Saturation field of competing exchange on the kagome lattice with fully connected hexagons, J = (1, 1, −1)

Spins 1/2 sit on the infinite kagome lattice with fully connected hexagons. Its 2D cell has three sites (A1 to A3), and A2(0,−1) is A2 shifted by (0,−1) cells. Each cell's 15 bonds form three symmetry classes:
class 1, J₁ = 1: A1–A2, A1–A2(0,−1), A1–A3, A1–A3(1,−1), A2–A3, A2–A3(1,0) (making a connected net)
class 2, J₂ = 1: A1–A2(−1,0), A1–A2(1,−1), A1–A3(1,0), A1–A3(0,−1), A2–A3(0,1), A2–A3(1,−1) (second neighbours, making separate nets)
class 3, J₃ = −1: A1–A1(1,0), A2–A2(1,−1), A3–A3(0,1) (diameters of the hexagons, making chains)
H = Σ J Sᵢ·Sⱼ − h Σ Sᶻᵢ counts each bond once, with ħ = 1. Bound h*, the least h at which the fully polarized state is a ground state.

Bounds are rounded outwards (lower ones down, upper ones up), and a tiny safety margin can shift even round values. Gaps come from the printed bounds.

Let p₁, p₂, p₃ average the singlet projector Π = 1/4 − S·S by class, and n average ν = 1/2 − Sᶻ. A cell's energy exceeds the polarized state's by −6p₁ − 6p₂ + 3p₃ + 3hn. Since 0 ≤ Πᵢⱼ ≤ νᵢ + νⱼ, and the antiferromagnetic couplings sum to 8 at A1, h* ≤ 8.

Give a magnon, or one flipped spin, the amplitudes u = −1, 0, 1 on A1, A2, A3 in every cell. A bond's Π is then (Δu)²/2, and by class Σ(Δu)² is 4 × 1² + 2 × 2² = 12, 4 × 1² + 2 × 2² = 12 and 0. So h* ≥ (12 + 12)/(2 × 2) = 6.

A search for compact bound states of two, three or four magnons found none that beats one magnon.

Spread the coefficients of −6p₁ − 6p₂ + 3p₃ + 3hn over a cluster to make an operator W, perhaps with added terms whose weights cancel over equivalent places. If W ≥ 0, then summing its symmetry copies shows that no state lies below the polarized one, so h* ≤ h. Here is one of 12 clusters tried with tuned weights, the best trade-off of bound and simplicity in its size range:
I, a tetrahedron with one of its 20 neighbours: A1, A3, A2(−1,0), A3(0,−1), A3(0,1)
The table has the best h at which a search by Newton's method certified each, to 0.001, with the number of free weights in brackets.
cluster | sites | equal weights | tuned weights | added pair terms | added three-site terms | gap relative to 6.000 | seconds
I | 5 | 8.164 | 6.001 (5) | 6.001 (9) | 6.001 (11) | 0.017% | 0.3

At h = 6.01, number the sites of I from 1 to 5 and share out these weights evenly:
Π, class 1, total −6: −6 over 1–2, 2–3
Π, class 2, total −6: −4 over 1–3; −2 over 1–4, 3–4
Π, class 3, total 3: 1.4 over 2–4; 1.6 over 2–5
ν, total 18.03: 12.03 over 1, 3; 4.5 over 2; 1.5 over 4; 0 over 5
With 1 to 5 flipped spins, W's lowest levels are 0.0021, 0.27, 1.1, 6.0, 18. Interval Cholesky factorization proves W ≥ 0.0021 outside the polarized state, where it vanishes, so h* ≤ 6.01. The table's 6.001 comes from a separate certificate at that h, with the weights tuned to seven decimals.

The best upper bound is the table's entry for I with tuned weights, whose certificate isn't printed. So 6.000 ≤ h* ≤ 6.001. The two sides are only 0.001 apart.